Contact wells on a ring

(a) A particle on a ring of length 5 has H = −d²/dx² − Σgᵢδ(x − xᵢ) (ħ²/2m = 1), with g = (1/2, 3/2, 3, 3) at the points 0, 1, 2, 3. Enclose the lowest energy E₀.
(b) As in (a), with g = (3, 3/2, 3, 3).

Bounds are rounded outwards (lower ones down, upper ones up). Gaps and percentages come from the rounded numbers as printed.

(a) At fixed values v on the wells, the least ∫(ψ′² + κ²ψ²) is κv·Mv. A stretch of length L adds coth κL to M's diagonal at both ends and −1/sinh κL between them. So E₀ ≥ −κ² exactly when κM − diag g ≥ 0, and as no off-diagonal entry is positive it is enough that κ(Mv)ᵢ ≥ gᵢvᵢ for one positive v. Rational e^κ makes M rational.

κ = ln 8 gives (coth, 1/sinh) = (65/63, 16/63) for L = 1 and (4097/4095, 128/4095) for L = 2. With v = (1, 1, 1, 1),
  (1022/585) ln 8 ≥ 1/2, as (Mv)₁ = 2774/1365 − 16/63 − 128/4095 = 1022/585
  (14/9) ln 8 ≥ 3/2, as (Mv)₂ = −16/63 + 130/63 − 16/63 = 14/9
  (14/9) ln 8 ≥ 3, as (Mv)₃ = −16/63 + 130/63 − 16/63 = 14/9
  (1022/585) ln 8 ≥ 3, as (Mv)₄ = −128/4095 − 16/63 + 2774/1365 = 1022/585
so E₀ ≥ −ln²8 > −4.325.

κ = ln 6 gives (coth, 1/sinh) = (37/35, 12/35) for L = 1 and (1297/1295, 72/1295) for L = 2. With v = (2, 6, 18, 17),
  (1444/1295) ln 6 ≥ 1, as (Mv)₁ = 5332/1295 − 72/35 − 1224/1295 = 1444/1295
  (204/35) ln 6 ≥ 9, as (Mv)₂ = −24/35 + 444/35 − 216/35 = 204/35
  (1056/35) ln 6 ≥ 54, as (Mv)₃ = −72/35 + 1332/35 − 204/35 = 1056/35
  (37186/1295) ln 6 ≥ 51, as (Mv)₄ = −144/1295 − 216/35 + 45322/1295 = 37186/1295
so E₀ ≥ −ln²6 > −3.211.

κ = ln(11/2) gives (coth, 1/sinh) = (125/117, 44/117) for L = 1 and (14657/14625, 968/14625) for L = 2. Then v = (0, 0, 1, 1) has Mv = (−968/14625, −44/117, 206/117, 24782/14625), and κv·Mv = (206/117 + 24782/14625) ln(11/2) < 3 + 3 = Σgv². So E₀ ≤ −ln²(11/2) < −2.906.

So −3.211 ≤ E₀ ≤ −2.906, a gap of 9.6% of |E₀|. Numerically (uncertified) E₀ ≈ −3.1645. On the same scale the lower bounds −4.325 and −3.211 miss it by 37% and 1.5%, and the upper by 8.2%.

(b) κ = ln 7 gives (coth, 1/sinh) = (25/24, 7/24) for L = 1 and (1201/1200, 49/1200) for L = 2. With v = (1, 1, 2, 2),
  (2003/1200) ln 7 ≥ 3, as (Mv)₁ = 817/400 − 7/24 − 49/600 = 2003/1200
  (29/24) ln 7 ≥ 3/2, as (Mv)₂ = −7/24 + 25/12 − 7/12 = 29/24
  (79/24) ln 7 ≥ 6, as (Mv)₃ = −7/24 + 25/6 − 7/12 = 79/24
  (4153/1200) ln 7 ≥ 6, as (Mv)₄ = −49/1200 − 7/12 + 817/200 = 4153/1200
so E₀ ≥ −ln²7 > −3.79.

κ = ln 6 gives (coth, 1/sinh) = (37/35, 12/35) for L = 1 and (1297/1295, 72/1295) for L = 2. Then v = (1, 1, 2, 2) has Mv = (2078/1295, 38/35, 16/5, 4372/1295), and κv·Mv = (2078/1295 + 38/35 + 32/5 + 8744/1295) ln 6 < 3 + 3/2 + 12 + 12 = Σgv². So E₀ ≤ −ln²6 < −3.21.

So −3.79 ≤ E₀ ≤ −3.21, a gap of 18% of |E₀|. Numerically (uncertified) E₀ ≈ −3.246. On the same scale the lower bound misses it by 17%, and the upper by 1.1%.